Weighted clusters for the transverse-field Ising antiferromagnet on the martini lattice, J = (1, 1), h = 0.8

Spins 1/2 with Pauli matrices X, Y, Z sit on the infinite martini lattice (a honeycomb lattice with every other site replaced by a triangle). Its 2D cell has four sites (A1 to A3, B), and B(0,−1) is B shifted by (0,−1) cells. Each cell's six bonds form two symmetry classes:
class 1, J₁ = 1: A1–A2, A1–A3, A2–A3 (making triangles)
class 2, J₂ = 1: A1–B(0,−1), A2–B(−1,0), A3–B (making three-arm stars)
H = Σ J ZᵢZⱼ − h Σ Xᵢ counts each bond once, with h = 0.8. Bound the ground-state energy per site, e.

Bounds are rounded outwards (lower ones down, upper ones up). Unless stated otherwise, gaps and percentages come from the printed numbers.

Let z₁, z₂ be the means of ⟨ZZ⟩ over each class and x(A), x(B) those of ⟨X⟩ over each letter's sites. Then e = 0.75 z₁ + 0.75 z₂ − 0.6 x(A) − 0.2 x(B). A site's X term anticommutes with its half of its bonds, of norm 1.5 at an A site and 1.5 at a B site. Their squares add, so e ≥ −(3/4)√(0.8² + 1.5²) − (1/4)√(0.8² + 1.5²) ≥ −1.7000.

Any state bounds e from above. These repeat a unit along the given cell vectors, perhaps with commuting or disjoint gates on top, so that interval arithmetic can evaluate them on the infinite lattice.
optimized unit | repeated by | e ≤
twelve unentangled spins | (1,1) (1,−2) | −1.1909
eight spins with 12 commuting gates exp(−iθSᶻSᶻ), one a bond, in local axes | (1,0) (1,−2) | −1.2024
one 12-site cluster | (1,1) (1,−2) | −1.2032
one 12-site cluster joined by three 4-site gates | (1,1) (1,−2) | −1.2159

For Anderson's cluster bound, spread one cell's total couplings, 3 for z₁, 3 for z₂, −2.4 for x(A) and −0.8 for x(B), over the matching terms in a cluster, to make an operator W. Averaged over its symmetry copies, ⟨W⟩ = 4e in the ground state, so e ≥ λ/4 for its lowest eigenvalue λ. The weights can be tuned, and other terms added with weights that cancel over equivalent places, since neither changes that average. These are five of 36 clusters tried with tuned weights, each the best trade-off of bound and simplicity in its size range, except III, picked as a weaker contrast:
I, A1 with its three neighbours and two further sites: A1, B(0,−1), A2, A3, A3(0,−1), A2(1,−1)
II, A1 with its three neighbours and four further sites: A1, B(0,−1), A2, A3, A3(0,−1), A2(1,−1), B, B(−1,0)
III, a 9-site ring: A1, A2, B(−1,0), A3(−1,0), A1(−1,0), B(−1,−1), A2(0,−1), A3(0,−1), B(0,−1)
IV, A1 with its three neighbours and six further sites: A1, B(0,−1), A2, A3, B, B(−1,0), A2(1,0), A3(−1,0), A1(0,1), A1(−1,1)
V, a class-1 triangle with its three neighbours and six further sites: A1, A2, A3, B, B(−1,0), B(0,−1), A1(0,1), A2(1,0), A3(−1,0), A3(0,−1), A1(−1,1), A2(1,−1)

The table has certified lower bounds on e, with the number of free weights in brackets. The gap is from a row's best bound to the best trial state's energy, relative to that energy's magnitude, 1.2159.
cluster | sites | bonds by class | equal weights | tuned weights | added pair terms | added three-site terms | gap | seconds
I | 6 | 3+3 | −1.2992 | −1.2506 (4) | −1.2394 (11) | −1.2354 (22) | 1.6% | 0.2
II | 8 | 3+5 | −1.2719 | −1.2383 (6) | −1.2311 (24) | −1.2297 (79) | 1.1% | 1
III | 9 | 3+6 | −1.4796 | none free | none free | none free | 22% | <0.1
IV | 10 | 3+7 | −1.2661 | −1.2346 (8) | −1.2284 (43) | not run | 1.0% | 2
V | 12 | 3+9 | −1.2567 | −1.2322 (2) | −1.2278 (7) | not run | 0.98% | 4
On V, tuned weights close 60% of the gap from −1.2567 and added pair terms 11%. The 8 sites of II beat the 9 of III by 0.2499.

Number the sites of IV from 1 to 10. Each row's terms share its weight evenly.
for | terms | equal weight | mean in a ground state of that W | tuned weight
z₁ | 1–3, 1–4 | 2 | −0.252 | 1.96
z₁ | 3–4 | 1 | −0.464 | 1.04
z₂ | 1–2 | 3/7 | −0.634 | 0.3
z₂ | 3–6, 4–5 | 6/7 | −0.769 | 1.72
z₂ | 5–7, 6–8 | 6/7 | −0.693 | 0.49
z₂ | 5–9, 6–10 | 6/7 | −0.693 | 0.49
x(A) | 1 | −12/35 | 0.658 | −0.41
x(A) | 3, 4 | −24/35 | 0.515 | −1.59
x(A) | 7, 8 | −24/35 | 0.708 | −0.2
x(A) | 9, 10 | −24/35 | 0.708 | −0.2
x(B) | 2 | −4/15 | 0.761 | 0
x(B) | 5, 6 | −8/15 | 0.422 | −0.8
Equal weights let z₁ be −0.464 on 3–4 but −0.252 on the equivalent 1–3. Tuning gives these two terms the weights 1.0 and 0.98, and both means become −0.306 in a mixture of the tuned W's lowest states. With these rounded weights, interval Cholesky factorization proves W ≥ −4.9384, so e ≥ −1.2346.

That optimum still tells apart operators that the lattice makes equivalent. Added terms equalize the sets (a) and (b) in turn, each the best of up to four tried, using four of the 35 further free weights.
set | added terms | mean just before its turn | weight
(a) | Y₁Y₂ | 0.350 | 0.11
(a) | Y₃Y₆, Y₄Y₅ | 0.240 | 0.17
(a) | Y₅Y₇, Y₆Y₈ | 0.181 | −0.15
(a) | Y₅Y₉, Y₆Y₁₀ | 0.181 | −0.13
(b) | Y₂Y₉, Y₂Y₁₀ | −0.100 | −0.03
(b) | Y₆Y₇, Y₅Y₈ | −0.0004 | 0.03
The twelve earlier weights are now 1.96, 1.04, 0.66, 1.97, 0.17, 0.2, −0.64, −1.68, −0.04, −0.04, −0.13, −0.67. With this rounding, W ≥ −4.9216, so e ≥ −1.2304, a gain of 0.0042. With unrounded weights, the two steps bring 92% and 8% of the gain. The table's −1.2284 comes from a separate certificate, with all 43 free weights tuned to seven decimals.

The best lower bound is the table's entry for V with added pair terms, whose certificate isn't printed. So −1.2278 ≤ e ≤ −1.2159, which is 0.0250 to 0.0369 below the unentangled state's −1.1909. Diagonalizing 16 sites with periods (2,−2) (1,1) gives an uncertified −1.2137, which the upper bound rules out for the infinite lattice.
uncertified mean | optimum of cluster V | best trial state | difference × coefficient in e
z₁ | −0.3029 | −0.3036 | −0.0005
z₂ | −0.7370 | −0.7532 | −0.0122
x(A) | 0.5975 | 0.5708 | 0.0160
x(B) | 0.4466 | 0.4044 | 0.0084
The last column adds up to 0.0117, which differs from cluster V's gap of 0.0119 owing to rounding.

Retuning cluster IV, without added terms, at other values of h gives these bounds, beside its uncertified means:
h | e ≥ | z₁ | z₂ | x(A) | x(B)
0.2 | −1.0142 | −0.33 | −0.98 | 0.16 | 0.09
0.4 | −1.0584 | −0.33 | −0.92 | 0.33 | 0.20
0.6 | −1.1330 | −0.32 | −0.84 | 0.48 | 0.34
1 | −1.3590 | −0.29 | −0.63 | 0.70 | 0.59
1.2 | −1.5020 | −0.27 | −0.53 | 0.77 | 0.70
1.6 | −1.8266 | −0.22 | −0.38 | 0.87 | 0.83
Used as a trial state at another h, the original ground state has energy e + (−0.75 x(A) − 0.25 x(B))(h − 0.8), which can't be below that row's bound. Since e ≤ −1.2159, h = 1.2 gives 0.75 x(A) + 0.25 x(B) ≤ (−1.5020 + 1.2159)/(−0.4) ≤ 0.716 and h = 0.6 gives 0.75 x(A) + 0.25 x(B) ≥ (−1.1330 + 1.2159)/0.2 ≥ 0.414.